A random-field ferromagnet on the square lattice, repeating every 16 sites

The infinite square lattice consists of the integer points (x, y), with metric R² = x² + y². Spins σ = ±1 have H = −Σ J σσ′ − Σ η σ, with bonds on the pairs at R² = 1. The couplings have periods (4,0) and (0,4). Counting x from 0 along each row, the rows y = 0 to 3 of a cell are abcd, efgh, ijkl, mnop. Two letters name a bond, which may cross into the next cell. Unless listed, J = 1 and η = 0.

Sample 1: η = −2 on j; η = 2 on f, g; η = −3 on p; η = 3 on e.
Sample 2: η = −1 on e; η = 1 on a, f; η = −2 on b, m; η = 2 on h, k; η = 4 on g.
Sample 3: η = −1 on p; η = 2 on h, l, o; η = −3 on a, c, k; η = 4 on b, d, i.
Sample 4: η = −1 on o; η = 1 on e, j, m; η = −2 on i; η = −3 on p; η = 3 on h; η = 4 on d.

Bound each sample's ground-state energy per cell, E₀, over all configurations of the infinite lattice.

Per cell, E = −S + 2W, where S is the sum of the strengths |J| and |η|, and W is that sum over the broken (positive) terms. A path of bonds between opposite fields, written [a…b], must break a bond or an end's field. If such paths are weighted so that those through each term add to at most its strength, their total weight is at most W. Those tried here repeat no letter and have at most 6 terms.

Sample 1 has S = 44. Its shortest candidate has 3 terms ([fj]), and the best weights give W ≥ 1. Breaking fj in every cell would pay for it, but gives [eij] no break. Allowing up to 4, 5 terms (5, 20 candidates) gives 2, 5.
The certificate puts weight 1 on [fj], [gkj], [eilp], [eamp], [gcop]. So E₀ ≥ −44 + 2·5 = −34.
Setting σ = +1 on the whole cell breaks j, p (a single letter is a field), so W = 5 and E₀ = −34. The shortest paths proved 20% of W. A ground state can break terms with spare strength only at zero density, and here these are ab, ad, bc, bf, bn, cd, dh, dp, ef, eh, fg, gh, hl, ij, im, jn, kl, ko, mn, no, e, f.

Sample 2 has S = 47. Its shortest candidates have 3 terms ([ab], [ae], [am], [bf], [ef], [eh]), and the best weights give W ≥ 3. Breaking bf, a, e in every cell would pay for these, but gives [bcg] no break. Allowing up to 4, 5 terms (10, 64 candidates) gives 4, 5.
The certificate puts weight 1 on [am], [bf], [eh], [bcg], [kopm]. So E₀ ≥ −47 + 2·5 = −37.
Setting σ = +1 on the whole cell breaks b, e, m, so W = 5 and E₀ = −37. The shortest paths proved 60% of W.

Sample 3 has S = 60. Its shortest candidates have 3 terms ([ab], [ad], [bc], [cd], [co], [dp], [kl], [ko], [lp], [op]), and the best weights give W ≥ 8. Breaking ab, ad, bc, cd, co, kl, ko, p in every cell would pay for these, but gives [aei] no break. Allowing up to 4 terms (24 candidates) gives 10.
The certificate puts weight 1 on [ab], [ad], [bc], [co], [cd], [ko], [kl], [lp], [aei], [ijk]. So E₀ ≥ −60 + 2·10 = −40.
Setting σ = +1 on the whole cell breaks a, c, k, p, so W = 10 and E₀ = −40. The shortest paths proved 80% of W. Strength is spare on am, bf, bn, cg, dh, dp, ef, eh, fg, fj, gh, gk, hl, il, im, jn, mn, mp, no, op, b, d, h, i.

Sample 4 has S = 48. Its shortest candidates have 3 terms ([dp], [ei], [ij], [im], [mp]), and the best weights give W ≥ 4. Breaking dp, ei, ij, m in every cell would pay for these, but gives [dco] no break. Allowing up to 4 terms (15 candidates) gives 6.
The certificate puts weight 1 on [dp], [ei], [ij], [mp], [dco], [hlp]. So E₀ ≥ −48 + 2·6 = −36.
Setting σ = +1 on the whole cell breaks i, o, p, so W = 6 and E₀ = −36. The shortest paths proved 67% of W.

All this took 0.1 s, with the cell's paths already listed.